Bounds on the magnetization of the two-orbital Hubbard model on the chain at n = 9/8

Spin-½ electrons move on an infinite one-dimensional lattice. Each site i also has a second orbital, labelled i′. The bonds are j–(j+1). Each site has two bonds.

  H = Σ_bonds [−t T_ij − t′ T_i′j′] + Σ_sites [U d_i + U₂ d_i′ + ε′ n_i′ + U′ n_i n_i′],

with T_ij = Σ_σ (c†_iσ c_jσ + h.c.), n_i = n_i↑ + n_i↓ and d_i = n_i↑ n_i↓. Here t = 1, t′ = 1, U = 4, U₂ = 4, ε′ = 1 and U′ = 4. There are n = 9/8 electrons per site. Let m be twice the total Sᶻ per site, and e(m) the lowest energy per site at that m. How large can m be in a ground state, with and without a field term −b m?

Bounds are rounded outwards (lower ones down, upper ones up), the lines' intercepts down and trial values Φ up. Percentages come from the printed numbers, and the percentage of saturation is rounded up.

Lower bounds come from Anderson's argument. In a symmetry-averaged state equivalent terms have equal means, so one cell of H − μ Σ (n_i + n_i′) − 2bSᶻ has the same mean as any cluster operator h with the same total coefficient for each type of term. That mean is at least the lowest level of h over all particle numbers. The coefficients are optimized on the sites 0 1, and then on 0 1 2, there with T_ij and S_i·S_j allowed on further pairs (S_i the spin at i), in 0.9 s a point. Upper bounds are from matrix-product states of bond dimension up to 56. The gap between the two is given relative to the energy 0.761 that the lowest trial state gains over uncorrelated sites, filled at random so as to minimize just the on-site terms. These have energy 0.500.

At m = 7/8, with sites numbered from 1 as listed, the coefficients on two sites, at μ = 2.04 and b = 0.5, round to
  h = −T_12 − T_1′2′ + 4(d_1 + d_2)/2 + 4(d_1′ + d_2′)/2 + 4(n_1 n_1′ + n_2 n_2′)/2 − 1.04(n_1′ + n_2′)/2 − 2.04(n_1 + n_2)/2 − (Sᶻ_1 + Sᶻ_2)/2 − (Sᶻ_1′ + Sᶻ_2′)/2.
With 0, 1, 2, … electrons the lowest levels are about 0.00, −2.27, −3.276, −3.274, −1.82, 1.19, 5.64, 11.11, 17.84. The proved minimum gives e ≥ −3.2761 + 2.04 × 1.125 + 0.5 × 0.875 ≥ −0.544.

The table's other lower bounds, including all those on 3 sites, come from separate certificates that are not shown. Unless stated otherwise, what follows uses the better lower bound in each row. Full polarization is m = 9/8. Each certificate holds at every m, as a line of slope b below e(m).
m | lower bound, 2 sites | lower bound, 3 sites | upper bound | gap | the better bound's line
0 | −0.919 | −0.448 | −0.261 | 25% | −0.448
1/8 | −0.919 | −0.448 | −0.261 | 25% | −0.448
3/8 | −0.794 | −0.444 | −0.218 | 30% | −0.466 + 0.057m
5/8 | −0.669 | −0.333 | −0.111 | 29% | −0.737 + 0.645m
7/8 | −0.544 | −0.157 | 0.040 | 26% | −0.908 + 0.858m
9/8 | −0.178 | 0.112 | 0.270 | 21% | –
At full polarization any large enough b will do, so no line is listed.

Without a field, no line may lie above a trial energy at the ground state's m. Here the state with m = 0 reaches −0.261, so m ≤ (−0.261 + 0.737)/0.645 ≤ 0.74. That is 66% of saturation at most. By convexity and spin reversal e(0) is the minimum, so full polarization costs at least 0.112 + 0.261 = 0.373 and at most 0.270 + 0.448 = 0.718 per site. To beat the state with m = 5/8, saturation needs b ≥ (0.112 + 0.111)/0.5 ≥ 0.446.

In a field, m minimizes e − bm. A line a + sm and a trial value Φ of e − bm then require a + (s − b)m ≤ Φ.
  At b = 0.2 the state with m = 3/8 reaches −0.293, so m ≤ (−0.293 + 0.908)/(0.858 − 0.2) ≤ 0.94.
  At b = 0.3 the state with m = 3/8 reaches −0.330, so m ≤ (−0.330 + 0.908)/(0.858 − 0.3) ≤ 1.04.
  At b = 0.7 the state with m = 7/8 reaches −0.572, so m ≥ (−0.572 + 0.448)/(0 − 0.7) ≥ 0.17.
  At b = 0.5 the table's lines give no useful limit on m.

Convexity also brackets the field that holds a given m between chords (lower limits under 0.01 are left out):
  m = 1/8: b ≤ (0.040 + 0.448)/0.75 ≤ 0.66
  m = 3/8: b ≤ (0.270 + 0.444)/0.75 ≤ 0.96
  m = 5/8: b ≤ (0.270 + 0.333)/0.5 ≤ 1.21
  m = 7/8: b ≥ (−0.157 + 0.261)/0.75 ≥ 0.13 and b ≤ (0.270 + 0.157)/0.25 ≤ 1.71